Choosing N-representability conditions beyond P, Q and G: 8 electrons in 7 orbitals of the molecule CCCOC=[SiH2] with its O–C5–Si–H15 dihedral at 20°

The molecule C₄H₁₀OSi (SMILES CCCOC=[SiH2], with its heavy atoms numbered from the left), turned about its C5–Si bond so that the dihedral O–C5–Si–H15 is 20° (from 1°). Bond lengths in Å: C5–Si 1.76; Si–H15 1.45. We keep 8 electrons in 7 localized RHF/6-31G orbitals, and freeze the other 48. Filled in the mean field: 1 = σ(C5–Si), 2 = σ(Si–H15), 3 = p(O), 4 = π(C5–Si). Empty: 5 = π*(C5–Si), 6 = σ*(C5–Si), 7 = σ*(Si–H15).

H = Σ h_pq E_pq + ½ Σ (pq|rs)(E_pq E_rs − δ_qr E_ps), where E_pq = a_p†a_q + b_p†b_q, and a and b annihilate up and down electrons. Our bounds are for this finite model, defined by these rounded integrals, with h_pq = h_qp, (pq|rs) = (qp|rs) = (rs|pq) and all others zero. Repulsion integrals under 10 were replaced by their mean field. All energies are in millihartree.
h11 = −3202, h22 = −2518, h33 = −2668, h44 = −2458, h55 = −2317, h66 = −2238, h77 = −1904, h12 = −69, h13 = 43, h16 = −183, h17 = −34, h23 = 2, h24 = 19, h26 = 136, h27 = −114, h34 = −93, h35 = 1, h36 = −24, h45 = −242, h56 = −2, h57 = 36, h67 = 183
(11|11) = 621, (11|22) = 269, (11|33) = 278, (11|44) = 416, (11|55) = 407, (11|66) = 497, (11|77) = 295, (22|22) = 566, (22|33) = 172, (22|44) = 253, (22|55) = 268, (22|66) = 295, (22|77) = 508, (33|33) = 742, (33|44) = 254, (33|55) = 277, (33|66) = 250, (33|77) = 177, (44|44) = 364, (44|55) = 363, (44|66) = 367, (44|77) = 266, (55|55) = 380, (55|66) = 374, (55|77) = 277, (66|66) = 443, (66|77) = 309, (77|77) = 495
(14|14) = 53, (15|15) = 23, (16|16) = 108, (17|17) = 15, (24|24) = 11, (25|25) = 16, (26|26) = 19, (27|27) = 126, (35|35) = 19, (45|45) = 115, (46|46) = 21, (47|47) = 10, (56|56) = 27, (57|57) = 14, (67|67) = 22
(11|16) = 94, (11|17) = −20, (11|26) = −36, (11|27) = 49, (11|34) = 12, (11|35) = 19, (11|45) = 83, (11|67) = −27, (22|16) = −42, (22|17) = 33, (22|27) = −82, (22|35) = 15, (22|45) = −60, (22|67) = −15, (33|16) = 44, (33|26) = −18, (33|27) = 13, (33|34) = 10, (33|35) = −85, (33|36) = 24, (33|45) = 71, (33|67) = −19, (44|16) = 43, (44|26) = −19, (44|27) = 36, (44|35) = 17, (44|45) = 57, (44|67) = −13, (55|16) = 52, (55|26) = −16, (55|27) = 37, (55|34) = 10, (55|35) = 15, (55|45) = 61, (55|67) = −12, (66|16) = 61, (66|17) = −10, (66|26) = −21, (66|27) = 44, (66|35) = 18, (66|45) = 47, (66|67) = −16, (77|16) = −38, (77|17) = 25, (77|27) = −80, (77|35) = 15, (77|45) = −50, (77|67) = −10
(12|16) = −10, (12|27) = 13, (14|15) = 16, (14|25) = −11, (14|56) = 32, (14|57) = −10, (15|46) = 18, (15|56) = 10, (16|17) = −14, (16|34) = 12, (16|45) = 83, (17|45) = −13, (17|67) = −12, (24|25) = −13, (24|57) = −11, (25|47) = −10, (25|57) = 13, (26|45) = −10, (26|67) = 16, (34|45) = 18, (47|57) = −11

How cheaply can we bound the energy E of the lowest singlet to within 0.4? The variational 2-RDM (two-electron reduced density matrix) lower bound, or bootstrap, is a semidefinite program. Its unknowns are the one- and two-body moments (expectation values), and it minimizes ⟨H⟩ under conditions that the true state meets. The moments that it finds, the minimizer, need not be those of any state. They can be taken real, and averaged over spin rotations. We start with the sum rules ⟨N⟩ = 8, ⟨E_pq N⟩ = 8⟨E_pq⟩ and ⟨S²⟩ = 0, and with ⟨O†O⟩ ≥ 0 for every O that removes two electrons (the P condition), adds two (Q) or moves one (G). At each step we try further conditions, going on to larger ones, up to a limit, if none gains much. We shortlist them by their results, and from that list keep the cheapest that meets the target, or else the cheapest that gains at least three quarters as much as the best.

For orbital 1, say, n1 = E11, m1 = 2 − n1, S1 is its spin, and z1, s1 and d1 project on zero, single and double occupation. A configuration lists the number of electrons in each orbital. The upper bound comes from a trial state, here the lowest singlet eigenvector, at −13023.501. Its main configurations, with their weights rounded down, are 2222000 92.2%, 2220200 4.8%, 1221110 1.0%, 2022002 0.86%, 0222020 0.36%, 2121101 0.11%. Numbers are computed in floating point unless they are called proved. Proved bounds are rounded outwards. Unproved energies and gains can be off by 1 in their last digit, as we round them so that they add up. Working uses the printed numbers, an expectation value given without working uses the unrounded moments, and a 0 may be a small number rounded.

Step 1. P, Q and G give −13027.938, which leaves a gap of 4.437. We show a few of the moments, rounded, in units of 10⁻⁴. We mostly pick ones that differ a lot from the trial state's, or that a test below depends on.
moment | meaning | trial state | minimizer
d6 | σ*(C5–Si) doubly occupied | 47 | 69
z1 | σ(C5–Si) empty | 47 | 67
m2m4 | holes in σ(Si–H15) times holes in π(C5–Si) | 40 | 199
m2n5 | holes in σ(Si–H15) times electrons in π*(C5–Si) | 46 | 207
S1·S5 | spin correlation of σ(C5–Si) and π*(C5–Si) | 28 | 44
S5·S6 | spin correlation of π*(C5–Si) and σ*(C5–Si) | −54 | −70
E61² | a pair from σ(C5–Si) to σ*(C5–Si) | −1281 | −1468
Against the trial state, the minimizer changes the terms of H that move no electrons by +5.99. Among the others, it saves most on moving a pair from σ(C5–Si) to σ*(C5–Si) (−2.01), then a pair from π(C5–Si) to π*(C5–Si) (−1.73), then two electrons from σ(C5–Si) and π(C5–Si) to π*(C5–Si) and σ*(C5–Si) (−1.67).
With K = n5 + n6 + n7 electrons excited, ⟨K(K − 1)⟩/⟨K⟩ would be 1 for double excitations alone. It is 1.06 in the trial state and 1.45 in the minimizer, whose excitations come in larger bunches.

Erdahl's T1 condition is ⟨O†O + OO†⟩ ≥ 0 for any sum O of products of three annihilators. The three-body terms cancel. T2 is like T1, but for products of a creator followed by two annihilators. The negative eigenvalues of the whole T1 matrix, over spin orbitals, add up to −1312 in those units, with most weight on products of the orbitals 257 (9%), 146 (8%), 247 (7%) and 267 (6%). Those of T2 add up to −6803, led by 5†45 (3%), 4†27 (3%), 4†45 (3%) and 5†27 (3%).

To find the numbered tests, we scan thousands of simple inequalities at the minimizer, and pick a few that it breaks, favouring short ones with a large estimated gain. For contrast, we sometimes add one that it meets.

(1) The spin of σ*(C5–Si) can't pair fully with σ(C5–Si) and π*(C5–Si) at once. They have spin j ≤ 1, and its product with a spin ½ is at least −(j + 1)/2. So S6·(S1 + S5) ≥ −s6.
⟨s6 + S1·S6 + S5·S6⟩ = 103 + (−58) + (−70) = −25, which is impossible. The trial state gives 7.6.

(2) The spin of π*(C5–Si) can couple to σ(C5–Si) only while that holds one electron, and S1·S5 is −¾ in a singlet and ¼ in a triplet. So S1·S5 ≤ ¼ s1.
⟨¼ s1 − S1·S5⟩ = ¼(107) − 44 = −17.25, which is impossible. The trial state gives 1.2.

Braces limit O to some orbitals. Three sets in braces give the orbitals for each of O's three factors. Doublet or quartet limits O to that spin. We can ask that a few orbitals have a positive reduced density matrix, with only the electron numbers and spins that the other orbitals can complete. Its higher moments are new unknowns, shared with any other condition on those orbitals.
A condition's cost is its number of Lagrange multipliers: one for an equation or inequality, and r(r + 1)/2 for each spin block with r rows, which makes 3724 for P, Q and G. Its least eigenvalue is that of its matrix at the current minimizer, in the moments' units, with a row for each distinct product of operators. Its gain is the rise in the bound when we add it and solve again. A density matrix has a row for each allowed state. Higher moments are chosen to make the least eigenvalue as large as possible, even where kept conditions share them.
To search for good orbitals for a type of condition, we estimate the gains of many choices, solve with up to three of the most promising, and list the best. Other candidates may just take the orbitals of a numbered test. In all we solve with 17 conditions, and list 9.
condition | cost | least eigenvalue | gain
(2) alone | 1 | – | 0.112
(2) for every choice of orbitals | 42 | – | 0.160
(1) for every choice of orbitals | 105 | – | 0.204
density matrix of {1,5,6} | 105 | −2.2 | 0.234
T2 on {2,4,5,7}†{2}{2,5,7} | 246 | −17 | 0.574
T1 on {6}{1,2,4}{4,5,6,7} | 246 | −21 | 0.629
T2 on {1,5,6} | 423 | −22 | 0.224
quartet T2 on {1,2,4,5,6,7}†{2,5,7}{4,5,7} | 666 | −31 | 1.360
T1 on {2,4,5,6,7} | 875 | −39 | 1.370
We keep quartet T2 on {1,2,4,5,6,7}†{2,5,7}{4,5,7}, and the gap falls to 3.077.

Step 2. The unit is now 10⁻⁵.
moment | meaning | trial state | minimizer
d5 | π*(C5–Si) doubly occupied | 5044 | 5540
z1 | σ(C5–Si) empty | 474 | 642
m1m2 | holes in σ(C5–Si) times holes in σ(Si–H15) | 50 | 932
m2n6 | holes in σ(Si–H15) times electrons in σ*(C5–Si) | 132 | 943
E61² | a pair from σ(C5–Si) to σ*(C5–Si) | −12811 | −14490
⟨K(K − 1)⟩/⟨K⟩ is 1.30, against 1.06 in the trial state.

The negative eigenvalues of T1 add up to −6229, led by 156 (11%), 145 (9%), 146 (9%) and 267 (7%). Those of T2 add up to −32198, led by 5†45 (4%), 4†45 (4%), 4†15 (3%) and 4†16 (3%).

(3) X = m3 + m4 − n5, or 4 less the electrons in p(O), π(C5–Si) and π*(C5–Si), takes integer values, so X² ≥ X.
⟨X⟩ = ⟨m3 + m4 − n5⟩ = 141 + 12127 − 12263 = 5
⟨X²⟩ = ⟨m3 + m4 + n5 + 2 z3 + 2 z4 + 2 d5 + 2 m3m4 − 2 m3n5 − 2 m4n5⟩ = 141 + 12127 + 12263 + 2(26) + 2(5426) + 2(5540) + 2(59) − 2(260) − 2(22992) = 129
⟨½X(X − 1)⟩ = ½(129) − ½(5) = 62, so it holds. The trial state gives 137.

(4) The spin of σ(C5–Si) can couple to π*(C5–Si) only while that holds one electron. So S1·S5 ≤ ¼ s5.
⟨¼ s5 − S1·S5⟩ = ¼(1182) − 443 = −147.5, which is impossible. The trial state gives 60.

(5) W = 3 S1·S4 − 5 S1·S5 vanishes unless σ(C5–Si) has an unpaired electron. If only orbital 4 has one too, W ≥ −9/4, and if only 5 has, W ≥ −5/4. If both have, W is −½ in the quartet and −3 or 4 in the doublets. So W ≥ −3 s1.
⟨3 s1 + 3 S1·S4 − 5 S1·S5⟩ = 3(1125) + 3(−614) − 5(443) = −682, which is impossible. The trial state gives 497.

T2′ extends T2 by letting each of its two squares add its own single annihilators, on any of the same orbitals, to O. The Brillouin conditions are ⟨[H, E_pq]⟩ = 0, which holds in any eigenstate.
We solve with 20 conditions, and list 10.
condition | cost | least eigenvalue | gain
density matrix of {1,5} | 15 | −81 | 0.099
Brillouin conditions | 21 | – | 0.015
(4) for every choice of orbitals | 42 | – | 0.112
T2′ on {1,5} | 81 | −326 | 0.089
(5) for every choice of orbitals | 210 | – | 0.041
T2 on {1,5,6} | 423 | −172 | 0.123
quartet T2 on {1,2,5,6}†{4,5,6}{1,2,5,6} | 666 | −187 | 0.508
T1 on {1,2,5,6,7} | 875 | −185 | 0.687
T1 on {2,4,5,6,7} | 875 | −101 | 0.323
T1 on {1,7}{2,5,6}{1,2,4,6,7} | 940 | −201 | 0.812
We keep T1 on {1,2,5,6,7}, and the gap falls to 2.390.

Step 3. The unit is now 10⁻⁴.
moment | meaning | trial state | minimizer
d6 | σ*(C5–Si) doubly occupied | 47 | 63
m1m2 | holes in σ(C5–Si) times holes in σ(Si–H15) | 5 | 61
n6n7 | electrons in σ*(C5–Si) times electrons in σ*(Si–H15) | 7 | 59
S4·S6 | spin correlation of π(C5–Si) and σ*(C5–Si) | 28 | 39
E61² | a pair from σ(C5–Si) to σ*(C5–Si) | −1281 | −1436
⟨K(K − 1)⟩/⟨K⟩ is 1.23, against 1.06 in the trial state.

The negative eigenvalues of T1 add up to −403, led by 146 (17%), 456 (10%), 257 (9%) and 156 (7%). Those of T2 add up to −2075, led by 4†45 (5%), 5†46 (4%), 5†45 (4%) and 5†16 (4%).

(6) W = S1·S6 − 3 S4·S6 vanishes unless σ*(C5–Si) has an unpaired electron. If only orbital 1 has one too, W ≥ −¾, and if only 4 has, W ≥ −¾. If both have, W is −½ in the quartet and ½ ± ½√13 in the doublets. So, rounding down, W ≥ −(11/8) s6.
⟨(11/8) s6 + S1·S6 − 3 S4·S6⟩ = (11/8)(111) + (−61) − 3(39) ≈ −25.4, which is impossible. The trial state gives 22.9. Mixing in 25.4/48.3 ≈ 53% of the trial state would repair it, so alone it can close at most that much of the gap.

We solve with 26 conditions, and list 12.
condition | cost | least eigenvalue | gain
(6) alone | 1 | – | 0.031
quartet T2 on {1,4,5,6,7}†{1,6}{4,6} | 120 | −7.9 | 0.093
(6) for every choice of orbitals | 210 | – | 0.031
T1 on {1,4,5,6} | 220 | −17 | 0.207
T2′ on {1,4,6} | 606 | −22 | 0.072
T2 on {4,5,6}†{5,6}{1,2,4} | 837 | −19 | 0.199
T1 on {1,2,4,5,6} | 875 | −25 | 0.456
T1 on {4,5}{2,4,5,6}{1,4,5,6,7} | 925 | −19 | 0.417
T1 on {1,7}{2,5,6}{1,2,4,6,7} | 940 | −18 | 0.425
quartet T2 on {1,2,4,5,6,7}†{1,4,5,6}{2,4,5,6} | 1830 | −23 | 0.656
T1 on {4,5}{1,5,6,7}{1,2,3,4,6,7} | 2229 | −21 | 0.645
T2 on {1,5,6,7}†{1,4,5,6}{1,4,5,6} | 2380 | −21 | 0.326
We keep quartet T2 on {1,2,4,5,6,7}†{1,4,5,6}{2,4,5,6}, and the gap falls to 1.734.

Step 4.
moment | meaning | trial state | minimizer
m1m2 | holes in σ(C5–Si) times holes in σ(Si–H15) | 5 | 69
m1n7 | holes in σ(C5–Si) times electrons in σ*(Si–H15) | 18 | 82
m2n6 | holes in σ(Si–H15) times electrons in σ*(C5–Si) | 13 | 72
E54² | a pair from π(C5–Si) to π*(C5–Si) | −4295 | −4360
E61E54 | electrons from σ(C5–Si) to σ*(C5–Si) and from π(C5–Si) to π*(C5–Si) | −1810 | −1907
Against the trial state, the minimizer changes the terms of H that move no electrons by +3.27. Among the others, it saves most on moving two electrons from σ(C5–Si) and π(C5–Si) to π*(C5–Si) and σ*(C5–Si) (−1.53), then a pair from π(C5–Si) to π*(C5–Si) (−0.75), then a pair from σ(C5–Si) to σ*(C5–Si) (−0.51).

The negative eigenvalues of T1 add up to −178, led by 247 (13%), 156 (11%), 456 (8%) and 145 (5%). Those of T2 add up to −1079, led by 5†45 (5%), 4†45 (5%), 4†15 (3%) and 5†27 (3%).

We solve with 19 conditions, and list 8.
condition | cost | least eigenvalue | gain
density matrices of all pairs | 315 | 0 | 0.000
T2′ on {1,2,7} | 606 | −0.25 | 0.000
T1 on {2,6}{1,5,7}{1,2,4,6} | 686 | −2.9 | 0.049
T1 on {2,4,5,6,7} | 875 | −3.6 | 0.055
T1 on {4,5}{1,5,6,7}{1,2,3,4,6,7} | 2229 | −5.7 | 0.153
T1 on {1,2,4,5,6,7} | 2695 | −8.4 | 0.512
T2′ on {1,4,5,7} | 2928 | −2.5 | 0.023
T2′ on {1,4,5,6}†{4,5,6}{1,2,4,5,6} | 5131 | −8.1 | 0.087
We keep T1 on {1,2,4,5,6,7}, and the gap falls to 1.222.

Step 5.
moment | meaning | trial state | minimizer
m1m2 | holes in σ(C5–Si) times holes in σ(Si–H15) | 5 | 58
m2n6 | holes in σ(Si–H15) times electrons in σ*(C5–Si) | 13 | 75
n6n7 | electrons in σ*(C5–Si) times electrons in σ*(Si–H15) | 7 | 64
E54² | a pair from π(C5–Si) to π*(C5–Si) | −4295 | −4351
E61E54 | electrons from σ(C5–Si) to σ*(C5–Si) and from π(C5–Si) to π*(C5–Si) | −1810 | −1897

The negative eigenvalues of T1 add up to −55, led by 156 (9%), 455 (8%), 445 (7%) and 456 (6%). Those of T2 add up to −697, led by 5†45 (7%), 4†45 (5%), 7†27 (3%) and 4†15 (3%).

We solve with 14 conditions, and list 9.
condition | cost | least eigenvalue | gain
density matrices of all pairs | 315 | 0.01 | 0.000
T2′ on {1,2,3} | 606 | 1.5 | 0.000
T1 on {1,2,3,4,5,6} | 2695 | −2.3 | 0.026
T2 on {1,2,4,5,6,7}†{1,4,5,6}{1,4,5,6} | 5322 | −4.2 | 0.049
all of T1 | 6958 | −4.1 | 0.180
quartet T2 on {1,2,4,5,6,7}†{1,3,4,5,6,7}{2,3,4,5,6,7} | 8001 | −4.1 | 0.291
T2 on {1,2,4,5,6,7}†{5,6,7}{1,2,4,6,7} | 14874 | −12 | 0.281
T2 on {1,2,3,4,5,6,7}†{1,4,5,7}{1,2,4,5,6} | 28504 | −15 | 0.493
T2′ on {1,2,4,5,6,7} | 30201 | −26 | 0.966
We keep T2′ on {1,2,4,5,6,7}, and the gap falls to 0.256.

These five additions cost 36267, and meet the target. Leaving out each addition in turn would lose 0.000, 0.000, 0.000, 0.000 and 0.966. So T1 on {1,2,4,5,6,7}, the costliest that the target can spare, could now be dropped, which would save 2695 and leave a gap of 0.256. For comparison, P, Q and G would leave 1.118 with all of T1 at a cost of 6958, or 0.087 with all of T2′ at a cost of 74781.

For the conditions that we kept, the Lagrange multipliers write H as a constant plus terms with nonnegative expectation values (a sum-of-squares certificate, too long to print). Rounding them and the trial state, checking in exact arithmetic and rounding the result outwards proves −13023.758 ≤ E ≤ −13023.500.
Evaluating the certificate in the trial state shows where the remaining gap is, rounded so as to add up: 0.002 in P, 0.025 in Q, 0.100 in G and 0.129 in T2′ on {1,2,4,5,6,7}. The other conditions have under 0.001 each.